Moment bounds for ions of spin 1/2 and 3/2 joined by a ligand at 105°

The cluster has six orbitals and eight electrons, with model parameters in eV:
- ion A: orbital d₁ at ε = 0; U = 4
- ligand L: orbitals x and y at ε = −6; U = 4, J = 1.2
- ion B: orbitals d₁, d₂ and d₃ at ε = −4.8; U = 4, J = 0.8
Each atom has Σ εᵢnᵢ + U Σ nᵢ↑nᵢ↓, plus Kanamori's (U − 5J/2)nᵢnⱼ − 2J Sᵢ·Sⱼ + J(c†ᵢ↑c†ᵢ↓cⱼ↓cⱼ↑ + h.c.) for each pair of its orbitals. The hopping −t Σσ (c†ᵢσ cⱼσ + h.c.) has t = 0.48 for A(d₁)–L(x); t = −0.48 for B(d₁)–L(x); t = 0.37 for A(d₁)–L(y) and B(d₁)–L(y); t = 0.1 for A(d₁)–B(d₁).

E(S) is this finite model's lowest energy with total spin S, measured from −21.6 eV, the rounded minimum without hopping. Do high-degree operators on single atoms or bilinears between atoms give the better lower bound?

Bounds are rounded outwards (lower ones down, upper ones up). Gaps and percentages come from the printed numbers, and those marked ≤ are rounded up.

Writing n(s) for n electrons with spin s, the interacting atoms have these lowest energies at and near their fillings:
- A: 0(0) at 0; 1(1/2) at 0; 2(0) at 4
- L: 2(0) at −9.2; 2(1) at −11.6; 3(1/2) at −12; 4(0) at −12
- B: 2(0) at −6.4; 2(1) at −8; 3(1/2) at −7.2; 3(3/2) at −9.6; 4(0) at −4; 4(1) at −5.6

Without hopping, a lowest state has 1(1/2) on A, 4(0) on L and 3(3/2) on B, at −12 − 9.6. With it, numerical eigenvectors give E(0) ≤ 2.1026, E(1) ≤ −0.18793 and E(2) ≤ −0.17828. For certified lower bounds we minimize ⟨H⟩ over symmetric moments that make ⟨X†Y⟩ positive semidefinite for X and Y in one list for the whole cluster, in a state annihilated by Σnᵢ − 8, by the total Sᶻ − S and S⁺, and by operators that lead to an impossible sector. The list always has 1, c, c† and the bilinears within each atom.

One route adds the bilinears between atoms, which gives the D, Q and G conditions. The other makes each interacting atom's density matrix positive, and adds the spin-½ parts of its cubic operators c†cc and quintic ones c†c†ccc, with adjoints, in which just one orbital, a hopping one, appears an odd number of times. For example, with L's orbitals numbered in order, the commutator of c₁↑ with that atom's energy is −6c₁↑ + 4n₁↓c₁↑ + 0.4n₂↑c₁↑ + 1.6n₂↓c₁↑ − 1.2S⁻₂c₁↓ + 1.2c†₁↓c₂↓c₂↑. Spin dressing adds Sᶻc↑ + S⁻c↓, with an ion's spin and another atom's hopping electron.

constraints | moments for each S | seconds | E(1) ≥ | E(2) ≥ | gap/|E(1)|
atomic density matrices | 165, 165 | 0.5 | −0.323 | −0.17846 | 72%
those + cubic | 315, 315 | 0.9 | −0.1932 | −0.17829 | 2.8%
those + cubic + quintic | 827, 827 | 5.4 | −0.1930 | −0.17829 | 2.7%
DQG | 278, 278 | 0.3 | −0.18794 | −0.17829 | ≤0.01%
DQG + atomic density matrices | 323, 323 | 0.9 | −0.18794 | −0.17829 | ≤0.01%
both routes | 923, 923 | 6.7 | −0.18794 | −0.17829 | ≤0.01%
both + spin dressing | 1227, 1227 | 20 | −0.18794 | −0.17829 | ≤0.01%

For the triplet, which hopping takes down to −0.188 eV, DQG ends within 0.01 meV, while the atomic route leaves 5.07 meV. The trial states put the quintet 9.65 meV above the triplet, and the table proves at least 9.64 meV. These are some uncertified optimal moments for S = 1, each rounded on its own, where a hop is Σσ (c†c + h.c.).

mean of | first row | with cubic | DQG | last row | trial state, symmetrized
electrons in A(d₁) | 1.000 | 1.018 | 1.021 | 1.021 | 1.021
electrons in L(x) | 1.954 | 1.970 | 1.971 | 1.971 | 1.971
electrons in L(y) | 1.994 | 1.984 | 1.986 | 1.986 | 1.986
electrons in B(d₁) | 1.052 | 1.028 | 1.022 | 1.022 | 1.022
electrons in B(d₂) | 1.000 | 1.000 | 1.000 | 1.000 | 1.000
spin squared on A | 0.750 | 0.734 | 0.732 | 0.732 | 0.732
spin squared on B | 3.647 | 3.699 | 3.709 | 3.709 | 3.709
hop A(d₁)–L(x) | 0.392 | 0.258 | 0.246 | 0.246 | 0.246
hop A(d₁)–L(y) | 0.073 | 0.168 | 0.162 | 0.162 | 0.162
hop A(d₁)–B(d₁) | 1.238 | 0.187 | 0.145 | 0.145 | 0.145
hop L(x)–B(d₁) | −0.372 | −0.252 | −0.246 | −0.246 | −0.246
spin product of A and B | −1.185 | −1.208 | −1.211 | −1.211 | −1.211

Scaling every hopping changes the comparison as follows, leaving out S = 2 (within 1 meV throughout).

S | factor | E(S) ≤ | with cubic | gap | DQG | gap
1 | 0.25 | −0.011864 | −0.011962 | 0.83% | −0.011866 | ≤0.02%
1 | 0.5 | −0.047435 | −0.04811 | 1.4% | −0.047436 | ≤0.01%
1 | 2 | −0.71783 | −0.7556 | 5.3% | −0.71784 | ≤0.01%
1 | 4 | −2.48672 | −2.729 | 9.7% | −2.48674 | ≤0.01%